25 free fermions in an undecomino

· A · · ·
· B C D E
F G H I ·
· J K · ·

A to K are unit squares. Spinless fermions fill the lowest 25 levels λₙ of the continuum −∇² in their union, which has hard walls. Bound each level and the total energy. Do these levels obey Pólya's conjecture?

Bounds are rounded outwards (lower ones down, upper ones up), and the levels' ratios to Pólya's bound are rounded down. Gaps and percentages come from the printed bounds.

With area 11, the Li–Yau bound on the sum is 2π×25²/11 ≥ 356.9. Cutting the region into rectangles, and freeing each side that isn't entirely wall, lowers every level. A rectangle's levels are π² times the sum of (half-waves/length)² along x and y:

piece | size | hard on | levels/π²
AB | 1×2 | left, top | (1/2)² + (1/4)² = 5/16; (1/2)² + (3/4)² = 13/16; (1/2)² + (5/4)² = 29/16; (3/2)² + (1/4)² = 37/16; too high: (3/2)² + (3/4)² = 45/16
CDE | 3×1 | right, top | (1/6)² + (1/2)² = 5/18; (1/2)² + (1/2)² = 1/2; (5/6)² + (1/2)² = 17/18; (7/6)² + (1/2)² = 29/18; (1/6)² + (3/2)² = 41/18; (1/2)² + (3/2)² = 5/2; (3/2)² + (1/2)² = 5/2; too high: (5/6)² + (3/2)² = 53/18
F | 1×1 | left, bottom, top | (1/2)² + 1 = 5/4; too high: (3/2)² + 1 = 13/4
GHJK | 2×2 | bottom | 0 + (1/4)² = 1/16; (1/2)² + (1/4)² = 5/16; 0 + (3/4)² = 9/16; (1/2)² + (3/4)² = 13/16; 1 + (1/4)² = 17/16; 0 + (5/4)² = 25/16; 1 + (3/4)² = 25/16; (1/2)² + (5/4)² = 29/16; (3/2)² + (1/4)² = 37/16; 1 + (5/4)² = 41/16; too high: (3/2)² + (3/4)² = 45/16
I | 1×1 | right, bottom | (1/2)² + (1/2)² = 1/2; (1/2)² + (3/2)² = 5/2; (3/2)² + (1/2)² = 5/2; too high: (3/2)² + (3/2)² = 9/2

Hard partitions raise every level:

piece | size | levels/π²
A, E, F | 1×1 | 1 + 1 = 2; 1 + 2² = 5; 2² + 1 = 5; too high: 2² + 2² = 8
BCGHJK | 2×3 | (1/2)² + (1/3)² = 13/36; (1/2)² + (2/3)² = 25/36; 1 + (1/3)² = 10/9; (1/2)² + 1 = 5/4; 1 + (2/3)² = 13/9; 1 + 1 = 2; (1/2)² + (4/3)² = 73/36; (3/2)² + (1/3)² = 85/36; (3/2)² + (2/3)² = 97/36; 1 + (4/3)² = 25/9; (1/2)² + (5/3)² = 109/36; (3/2)² + 1 = 13/4; 1 + (5/3)² = 34/9; (3/2)² + (4/3)² = 145/36; 2² + (1/3)² = 37/9; (1/2)² + 2² = 17/4; 2² + (2/3)² = 40/9; 1 + 2² = 5; 2² + 1 = 5; too high: (3/2)² + (5/3)² = 181/36
DI | 1×2 | 1 + (1/2)² = 5/4; 1 + 1 = 2; 1 + (3/2)² = 13/4; 2² + (1/2)² = 17/4; 1 + 2² = 5; 2² + 1 = 5; too high: 2² + (3/2)² = 25/4

Crouzeix–Raviart levels μₙ on triangles of diameter at most h give 1/λₙ ≤ 1/μₙ + (0.1893h)² (Liu). This proves λ₂₇ ≥ 41.2, which lets the Lehmann–Goerisch method turn 26 piecewise polynomial Ritz functions into lower bounds. Level by level, there are four lower bounds and two upper ones:

n | ≥ cut | ≥ enclosing 5×4 box | ≥ Liu | ≥ Lehmann | ≤ Ritz | ≤ partitioned
1 | 0.61 | 1.01 | 2.51 | 2.5276 | 2.5277 | 3.57
2 | 2.74 | 2.19 | 5.17 | 5.1978 | 5.1979 | 6.86
3 | 3.08 | 2.86 | 6.52 | 6.5664 | 6.5665 | 10.97
4 | 3.08 | 4.04 | 8.98 | 9.0745 | 9.0746 | 12.34
5 | 4.93 | 4.16 | 10.30 | 10.3786 | 10.3788 | 12.34
6 | 4.93 | 5.94 | 11.57 | 11.6578 | 11.6579 | 14.26
7 | 5.55 | 6.02 | 12.51 | 12.6075 | 12.6076 | 19.74
8 | 8.01 | 6.93 | 14.52 | 14.6341 | 14.6342 | 19.74
9 | 8.01 | 7.13 | 14.97 | 15.0751 | 15.0752 | 19.74
10 | 9.32 | 8.78 | 16.02 | 16.1229 | 16.1230 | 19.74
11 | 10.48 | 9.10 | 19.19 | 19.3866 | 19.3867 | 19.74
12 | 12.33 | 10.26 | 19.33 | 19.5179 | 19.5181 | 20.02
13 | 15.42 | 10.48 | 19.60 | 19.7392 | 19.7393 | 23.31
14 | 15.42 | 11.44 | 22.39 | 22.6356 | 22.6358 | 26.60
15 | 15.90 | 11.86 | 23.59 | 23.8591 | 23.8593 | 27.42
16 | 17.88 | 12.33 | 26.47 | 26.7959 | 26.7962 | 29.89
17 | 17.88 | 13.42 | 26.70 | 27.0637 | 27.0640 | 32.08
18 | 22.48 | 14.82 | 27.30 | 27.6339 | 27.6342 | 32.08
19 | 22.82 | 15.42 | 28.38 | 28.7635 | 28.7639 | 37.29
20 | 22.82 | 15.81 | 29.87 | 30.2696 | 30.2702 | 39.76
21 | 24.67 | 16.18 | 32.51 | 32.9631 | 32.9641 | 40.58
22 | 24.67 | 16.67 | 34.04 | 34.5491 | 34.5510 | 41.95
23 | 24.67 | 17.00 | 35.33 | 35.9469 | 35.9496 | 41.95
24 | 24.67 | 18.97 | 36.69 | 37.2989 | 37.3031 | 43.87
25 | 25.29 | 19.73 | 37.21 | 37.8828 | 37.8877 | 49.35

Below, bracketing sums the cut and partitioned columns, and the finer Liu row and the last row sum theirs. The other rows are separate runs. Rows with a polynomial degree use Lehmann–Goerisch and Ritz, on meshes that are plain or graded towards the re-entrant corners. Liu's totals are compared with the last upper bound.

method | size | total ≥ | total ≤ | gap/upper | time
bracketing | 5 and 5 pieces | 347 | 646 | 46% | –
Liu, h = 0.35 | 492 edges | 447.0 | – | 15% | 0.1 s
Liu, h = 0.088 | 8304 edges | 521.6 | – | 1.2% | 1.4 s
degree 2 | 141 functions | no bound, as Ritz value 26 is 43.83 | 562.2 | – | 10 ms
degree 3 | 343 functions | 503 | 531 | 5.3% | 50 ms
degree 3, graded | 853 functions | 516 | 530 | 2.6% | 0.1 s
degree 5, graded | 3911 functions | 528.148 | 528.167 | 0.0036% | 0.5 s

Pólya's λₙ ≥ 4πn/11 holds for all 25: in order, the levels are at least 2.21, 2.27, 1.91, 1.98, 1.81, 1.70, 1.57, 1.60, 1.46, 1.41, 1.54, 1.42, 1.32, 1.41, 1.39, 1.46, 1.39, 1.34, 1.32, 1.32, 1.37, 1.37, 1.36, 1.36, 1.32 times as high. Summed, it would give 371.2, or 70% of the last upper bound.